The best order of 6 unequal inverse-square repellers in a linear harmonic trap

6 classical particles move on the x axis: 1 of kind A (charge q = 1, trap energy 0.5x²), 2 of kind B (charge q = 1, trap energy x²) and 3 of kind C (charge q = 1, trap energy 2x²). A pair at distance r adds qq′/r². Find the order in the ground state, and enclose its energy E₀.

Bounds, including the cost of other orders, are rounded outwards (lower ones down, upper ones up), and the closest rival's energy down and its slack up. Percentages come from the printed bounds.

Clusters first. Write each trap energy as kx²/2. The k total 17, so Lagrange's identity bounds the trap energy below by Σ_pairs kk′r²/34, and each pair can be minimized alone.
pair | number | energy | best r | minimum
AB | 2 | (1/17)r² + 1/r² | 2.031 | 0.4851
AC | 3 | (2/17)r² + 1/r² | 1.707 | 0.6860
BB | 1 | (2/17)r² + 1/r² | 1.707 | 0.6860
BC | 6 | (4/17)r² + 1/r² | 1.436 | 0.9701
CC | 3 | (8/17)r² + 1/r² | 1.207 | 1.3720
So E₀ ≥ 13.65. The sum of a triple's three such pair energies has the minimum (certified as below) ABB 1.919 (×1), ACB 2.287 (×6), ACC 3.031 (×3), BCB 2.910 (×3), BCC 3.837 (×6), CCC 5.041 (×1). Each pair lies in 4 triples, and dividing the total by 4 gives E₀ ≥ 15.38. The 15 clusters of 4, divided by 6, give 17.00. The 6 clusters of 5, divided by 4, give 18.55.

In a fixed order each pair energy is convex in x′ − x, so it lies above its tangent at trial positions, a constant force 2qq′/r³. The particles then decouple. With G the net force on one from the others, minimizing kx²/2 − Gx gives E ≥ E_trial − Σ (kx − G)²/(2k) for that whole order. Take ABCCCB at −2.4, −1.38, −0.58, 0.13, 0.86, 1.75. For each later particle, a row gives the distance, the pair energy and the force on that particle.
A₁ | 1.02, 0.961, 1.885 | 1.82, 0.302, 0.332 | 2.53, 0.156, 0.124 | 3.26, 0.094, 0.058 | 4.15, 0.058, 0.028
B₂ | 0.8, 1.563, 3.906 | 1.51, 0.439, 0.581 | 2.24, 0.199, 0.178 | 3.13, 0.102, 0.065
C₃ | 0.71, 1.984, 5.588 | 1.44, 0.482, 0.67 | 2.33, 0.184, 0.158
C₄ | 0.73, 1.877, 5.141 | 1.62, 0.381, 0.47
C₅ | 0.89, 1.262, 2.837
particle | G | kx | slack
A₁ | −2.427 | −2.4 | 0.00036
B₂ | −2.845 | −2.76 | 0.0018
C₃ | −2.178 | −2.32 | 0.0025
C₄ | 0.682 | 0.52 | 0.0033
C₅ | 3.21 | 3.44 | 0.0066
B₆ | 3.558 | 3.5 | 0.00084
The rows' pair energies sum to 1.571 + 2.303 + 2.65 + 2.258 + 1.262, and the trap adds 10.033. The minimum for ABCCCB is therefore in [20.061, 20.077].

trial for ABCCCB | lower | upper | gap/E₀
equal spacing 0.8 from −2.3, matched to the equilibrium | 14.1 | 20.6 | 32%
equilibrium rounded to 0.1 | 19.37 | 20.16 | 3.9%
equilibrium rounded to 0.01 | 20.061 | 20.077 | 0.080%
equilibrium rounded to 0.001 | 20.07548 | 20.07561 | 0.00065%
Measured from the final upper bound, the cluster bounds leave 32%, 23%, 15% and 7.6%.

The closest rival, ACCCBB, taken at −2.14, −1.07, −0.33, 0.37, 1.13, 1.98, has the unbalanced forces −0.042, 0.049, −0.043, 0.112, −0.073, 0.037, so it can't go below its energy less its slack, 20.579 − 0.005 = 20.574. Certifying all 30 orders (up to reflection) at their equilibria, in interval arithmetic, took 0.04 s. The table has the lowest 14 and the highest two.
rank | order | spacings | E, at least
1 | ABCCCB | 1.02, 0.81, 0.71, 0.72, 0.90 | 20.07560
2 | ACCCBB | 1.08, 0.74, 0.70, 0.76, 0.85 | 20.579
3 | ACBCCB | 1.06, 0.71, 0.69, 0.71, 0.89 | 21.45
4 | ACCBCB | 1.07, 0.73, 0.69, 0.70, 0.88 | 21.58
5 | BACCCB | 0.82, 0.79, 0.70, 0.72, 0.89 | 21.71
6 | ABBCCC | 1.00, 0.77, 0.72, 0.70, 0.76 | 21.97
7 | ABCCBC | 1.02, 0.80, 0.70, 0.71, 0.73 | 22.03
8 | ABCBCC | 1.01, 0.79, 0.69, 0.68, 0.75 | 22.54
9 | ACBCBC | 1.05, 0.71, 0.69, 0.70, 0.73 | 23.47
10 | BCACCB | 0.87, 0.68, 0.68, 0.70, 0.88 | 23.54
11 | ACCBBC | 1.06, 0.72, 0.68, 0.69, 0.72 | 23.69
12 | BACCBC | 0.82, 0.79, 0.69, 0.70, 0.73 | 23.70
13 | BABCCC | 0.80, 0.76, 0.71, 0.69, 0.76 | 23.75
14 | ACBBCC | 1.05, 0.70, 0.68, 0.67, 0.75 | 24.07
29 | CBABCC | 0.69, 0.66, 0.65, 0.65, 0.73 | 28.66
30 | CBBACC | 0.70, 0.66, 0.65, 0.65, 0.73 | 28.74
The first equilibrium's energy is at most 20.07561. So 20.07560 ≤ E₀ ≤ 20.07561, and the ground state is ABCCCB. Any inequivalent order costs at least 0.50 more, about 2.5% of E₀.